Density-matrix bounds for HPCHCHPH as it twists about C1–C2, (6e, 6o)

The model geometry is planar C2h, with these bond lengths in Å: C1–P1, C2–P2 1.70; C1–C2 1.43; P1–H1, P2–H4 1.43; C1–H2, C2–H3 1.09. Angles: P1–C1–C2 122°, H2–C1–C2 117°, H1–P1–C1 97°. Dihedrals: P1–C1–C2–P2 180°, H1–P1–C1–C2 180°. From there the two halves turn rigidly about C1–C2, until the dihedral P1–C1–C2–P2 is θ = 0°, 30°, 60°, 90°, 120°, 150° and 180°. At each point H is the Coulomb Hamiltonian of 6 electrons in the 6 natural orbitals of a ¹A CASSCF/6-31G solution, with 20 inner orbitals (10 a, 10 b) kept full. This finite model is defined by its integrals in double precision, and its lower bounds say nothing about the continuum.

Orbitals at 180° (C2 labels; main atomic weights):
1 (a): σ(C1–C2); C 2p 77%, C 2s 21%
2 (a): π(C–P, C–C); C 2p 72%, P 3p 28%
3 (b): π(C–P); P 3p 77%, C 2p 23%
4 (a): π*(C–P); P 3p 72%, C 2p 28%
5 (b): π*(C–P, C–C); C 2p 76%, P 3p 24%
6 (b): σ*(C1–C2); C 2p 60%, C 2s 38%

E(θ) is H's lowest singlet eigenvalue, in millihartree (mEh) from −759.318 hartree. The correlation energy will mean its depth below the restricted Hartree–Fock solution of H that is reached from Φ, the closed-shell determinant of these orbitals with most weight in that state. How do the lower bounds hold up along this path, and do MP2 or coupled cluster fall below them?

Energy bounds are rounded outwards (lower ones down, upper ones up), and MP2, CCSD and CCSD(T) energies towards E. The bounds' gaps, and the percentages that follow, come from the printed numbers.

⟨H⟩ is linear in the one- and two-electron density matrices (the moments), so its minimum under conditions that every state obeys is a lower bound, here certified in interval arithmetic. The minimizing moments are called the optimum. With annihilators a, occupations n = a†a and their total N, ⟨B†B⟩ ≥ 0 for any linear combination B of monomials aa (D), a†a† (Q) or a†a (G). For aaa (T1) or a†aa (T2), the three-electron terms cancel in ⟨B†B + BB†⟩ ≥ 0. The moments are spin-invariant, and obey the sum rules ⟨X(N − 6)⟩ = ⟨XS_z⟩ = 0 for X = 1 or a†a.

Full CI gives the trial state Ψ (¹A), which is numerically exact, so the gaps below are the lower bounds' own slack.
θ | natural occupations | weight of Φ | correlation energy | E ≤
0° | 1.98 1.91 1.74 0.26 0.09 0.02 | 0.82 | 89.1 | −77.700
30° | 1.98 1.90 1.79 0.21 0.09 0.02 | 0.84 | 86.1 | −77.430
60° | 1.98 1.88 1.85 0.16 0.11 0.02 | 0.86 | 84.1 | −73.319
90° | 1.98 1.87 1.86 0.14 0.14 0.02 | 0.86 | 85.9 | −68.753
120° | 1.98 1.88 1.84 0.17 0.11 0.02 | 0.86 | 85.6 | −70.854
150° | 1.98 1.90 1.79 0.22 0.09 0.02 | 0.84 | 86.5 | −81.651
180° | 1.98 1.91 1.76 0.24 0.08 0.02 | 0.83 | 87.9 | −88.336

Lower bounds, with each gap as a share of the correlation energy:
θ | DQ | DQG | DQG+T1 | DQG+T1+T2
0° | −344 (299%) | −86.43 (9.8%) | −79.486 (2.0%) | −77.992 (0.33%)
30° | −327 (290%) | −85.79 (9.7%) | −79.126 (2.0%) | −77.700 (0.31%)
60° | −287 (254%) | −79.80 (7.7%) | −74.537 (1.4%) | −73.503 (0.22%)
90° | −262.5 (226%) | −73.22 (5.2%) | −69.748 (1.2%) | −68.872 (0.14%)
120° | −266.6 (229%) | −76.89 (7.1%) | −71.987 (1.3%) | −71.010 (0.18%)
150° | −297 (249%) | −89.96 (9.6%) | −83.208 (1.8%) | −81.904 (0.29%)
180° | −312 (254%) | −96.88 (9.7%) | −89.925 (1.8%) | −88.609 (0.31%)
mean seconds | 0.06 | 0.1 | 0.2 | 0.8

Next is the DQG optimum, uncertified. An eigenvalue is the least value of a condition's mean square over B with coefficients of norm 1 (– if above −10⁻⁵).
θ | DQG gap | largest difference from Ψ's occupations | T1 eigenvalue | T2 eigenvalue | gap closed by T1
0° | 8.73 | 0.010 | −0.011 | −0.015 | 80%
30° | 8.36 | 0.012 | −0.012 | −0.018 | 80%
60° | 6.481 | 0.011 | −0.013 | −0.022 | 81%
90° | 4.467 | 0.0036 | −0.0045 | −0.0073 | 78%
120° | 6.036 | 0.013 | −0.011 | −0.019 | 81%
150° | 8.309 | 0.012 | −0.012 | −0.017 | 81%
180° | 8.544 | 0.0072 | −0.010 | −0.015 | 81%

At 0°, where the DQG gap is largest in mEh, Ψ has the leading weights |222000⟩ 0.821, |220200⟩ 0.094, |211110⟩ 0.052 (digits are occupations of that point's natural orbitals, in order). The DQG optimum violates T2, for example on orbitals 2 [π(C–P, C–C)], 3 [π(C–P)], 4 [π*(C–P)] and 5 [π*(C–P, C–C)]. Take B₁ = a†₂↓a₄↑a₃↑ and B₂ = a†₄↓a₅↑a₄↑ (braces are anticommutators).
rounded mean of | Ψ | DQG
{B₁†, B₁} = (1−n₂↓)n₃↑n₄↑ + n₂↓(1−n₃↑)(1−n₄↑) = n₂↓ − n₂↓n₃↑ − n₂↓n₄↑ + n₃↑n₄↑ | 0.007 | 0.005
{B₂†, B₂} = n₄↑(1−n₄↓)n₅↑ + (1−n₄↑)n₄↓(1−n₅↑) | 0.006 | 0.004
{B₁†, B₂} = −[n₄↑ + (1−n₄↑)]a†₃↑a†₄↓a₅↑a₂↓ = −a†₃↑a†₄↓a₅↑a₂↓ | −0.006 | −0.010
In the last column the cross term's size exceeds the Cauchy–Schwarz limit √(0.005×0.004) = 0.004. For B = B₁ + B₂, ⟨B†B + BB†⟩ = 0.005 + 0.004 − 2×0.010 = −0.011, against 0.001 in Ψ. Alone, this 2×2 block gives E ≥ −85.82, closing 7.0% of the gap.

That optimum also violates T1, for example on orbitals 2 [π(C–P, C–C)], 3 [π(C–P)] and 5 [π*(C–P, C–C)]. Take B₁ = a₅↑a₃↓a₃↑ and B₂ = a₅↑a₂↓a₂↑.
rounded mean of | Ψ | DQG
{B₁†, B₁} = n₃↑n₃↓n₅↑ + (1−n₃↑)(1−n₃↓)(1−n₅↑) = 1 − n₃↑ − n₃↓ − n₅↑ + n₃↑n₃↓ + n₃↑n₅↑ + n₃↓n₅↑ | 0.107 | 0.104
{B₂†, B₂} = n₂↑n₂↓n₅↑ + (1−n₂↑)(1−n₂↓)(1−n₅↑) | 0.007 | 0.005
{B₁†, B₂} = [n₅↑ + (1−n₅↑)]a†₃↑a†₃↓a₂↓a₂↑ = a†₃↑a†₃↓a₂↓a₂↑ | 0.026 | 0.033
In the last column the cross term's size exceeds the Cauchy–Schwarz limit √(0.104×0.005) = 0.023. For B = B₁ − 3B₂, ⟨B†B + BB†⟩ = 0.104 + 9×0.005 − 6×0.033 = −0.049, against 0.014 in Ψ. Alone, this 2×2 block gives E ≥ −86.24, closing 2.2% of the gap.

At 90°, Ψ has the leading weights |222000⟩ 0.862, |211110⟩ 0.062, |220020⟩ 0.017. The DQG optimum violates T2, for example on orbitals 1 [σ(C1–C2)], 3 [π(C–P)], 4 [π*(C–P)] and 6 [σ*(C1–C2)]. Take B₁ = a†₄↓a₆↑a₃↑ and B₂ = a†₆↓a₆↑a₁↑.
rounded mean of | Ψ | DQG
{B₁†, B₁} = n₃↑(1−n₄↓)n₆↑ + (1−n₃↑)n₄↓(1−n₆↑) = n₄↓ − n₃↑n₄↓ + n₃↑n₆↑ − n₄↓n₆↑ | 0.0429 | 0.0393
{B₂†, B₂} = n₁↑n₆↑(1−n₆↓) + (1−n₁↑)(1−n₆↑)n₆↓ | 0.0013 | −0.0002
{B₁†, B₂} = −[n₆↑ + (1−n₆↑)]a†₃↑a†₆↓a₄↓a₁↑ = −a†₃↑a†₆↓a₄↓a₁↑ | −0.0060 | −0.0105
The last column's −0.0002 for B₂ is already impossible, and the cross term makes it worse. For B = B₁ + 3B₂, ⟨B†B + BB†⟩ = 0.0393 − 9×0.0002 − 6×0.0105 = −0.0255, against 0.0186 in Ψ. Alone, this 2×2 block, the better of two tried, gives E ≥ −72.79, closing 9.6% of the gap.

At 180°, Ψ has the leading weights |222000⟩ 0.833, |220200⟩ 0.089, |211110⟩ 0.047. The DQG optimum violates T2, for example on orbitals 2 [π(C–P, C–C)], 3 [π(C–P)], 4 [π*(C–P)] and 5 [π*(C–P, C–C)]. Take B₁ = a†₄↓a₄↑a₃↑ and B₂ = a†₄↓a₅↑a₂↑.
rounded mean of | Ψ | DQG
{B₁†, B₁} = n₃↑n₄↑(1−n₄↓) + (1−n₃↑)(1−n₄↑)n₄↓ = n₄↓ + n₃↑n₄↑ − n₃↑n₄↓ − n₄↑n₄↓ | 0.032 | 0.030
{B₂†, B₂} = n₂↑(1−n₄↓)n₅↑ + (1−n₂↑)n₄↓(1−n₅↑) | 0.006 | 0.003
{B₁†, B₂} = [(1−n₄↓) + n₄↓]a†₃↑a†₄↑a₅↑a₂↑ = a†₃↑a†₄↑a₅↑a₂↑ | −0.013 | −0.017
In the last column the cross term's size exceeds the Cauchy–Schwarz limit √(0.030×0.003) = 0.009. For B = B₁ + 2B₂, ⟨B†B + BB†⟩ = 0.030 + 4×0.003 − 4×0.017 = −0.026, against 0.004 in Ψ. Alone, this 2×2 block gives E ≥ −96.48, closing 4.7% of the gap.

That optimum also violates T1, for example on orbitals 2 [π(C–P, C–C)], 3 [π(C–P)] and 5 [π*(C–P, C–C)]. Take B₁ = a₅↑a₃↓a₃↑ and B₂ = a₅↑a₂↓a₂↑.
rounded mean of | Ψ | DQG
{B₁†, B₁} = n₃↑n₃↓n₅↑ + (1−n₃↑)(1−n₃↓)(1−n₅↑) = 1 − n₃↑ − n₃↓ − n₅↑ + n₃↑n₃↓ + n₃↑n₅↑ + n₃↓n₅↑ | 0.103 | 0.097
{B₂†, B₂} = n₂↑n₂↓n₅↑ + (1−n₂↑)(1−n₂↓)(1−n₅↑) | 0.006 | 0.003
{B₁†, B₂} = [n₅↑ + (1−n₅↑)]a†₃↑a†₃↓a₂↓a₂↑ = a†₃↑a†₃↓a₂↓a₂↑ | 0.023 | 0.031
In the last column the cross term's size exceeds the Cauchy–Schwarz limit √(0.097×0.003) = 0.017. For B = B₁ − 3B₂, ⟨B†B + BB†⟩ = 0.097 + 9×0.003 − 6×0.031 = −0.062, against 0.019 in Ψ. Alone, this 2×2 block gives E ≥ −96.65, closing 2.7% of the gap.

MP2, CCSD (iterated from the CISD amplitudes) and CCSD(T) are floating-point values for the same H, on the restricted Hartree–Fock solution that Φ relaxes to. A value below a lower bound is marked with the first rung that shows it. A ? means that the printed bounds do not decide. Unmarked values lie above E.
θ | HOMO–LUMO gap (hartree) | MP2 | CCSD | CCSD(T)
0° | 0.31 | −38.6 | −77.526 | −78.17 < DQG+T1+T2
30° | 0.33 | −40.7 | −77.16 | −77.63 ?
60° | 0.39 | −38.0 | −72.87 | −73.174
90° | 0.45 | −32.2 | −68.565 | −68.666
120° | 0.38 | −34.0 | −70.46 | −70.750
150° | 0.33 | −44.2 | −81.42 | −81.92 < DQG+T1+T2
180° | 0.32 | −50.2 | −88.187 | −88.80 < DQG+T1+T2
CCSD(T) is below this H's exact energy at 0°, 150° and 180°, at 180° by at least −88.609 − (−88.80) = 0.191 mEh (0.22% of the correlation energy).

One point's lower bound and another's upper bound enclose E(90°) − E(180°), which the trial energies put at 19.583.
conditions | at least | at most | width over that
DQG | −73.22 − (−88.336) = 15.116 | −68.753 − (−96.88) = 28.127 | 66%
DQG+T1 | −69.748 − (−88.336) = 18.588 | −68.753 − (−89.925) = 21.172 | 13%
DQG+T1+T2 | −68.872 − (−88.336) = 19.464 | −68.753 − (−88.609) = 19.856 | 2.0%
DQG+T1 proves that 180° is the lowest of these points in this orbital space, whereas DQG cannot rule out 150°.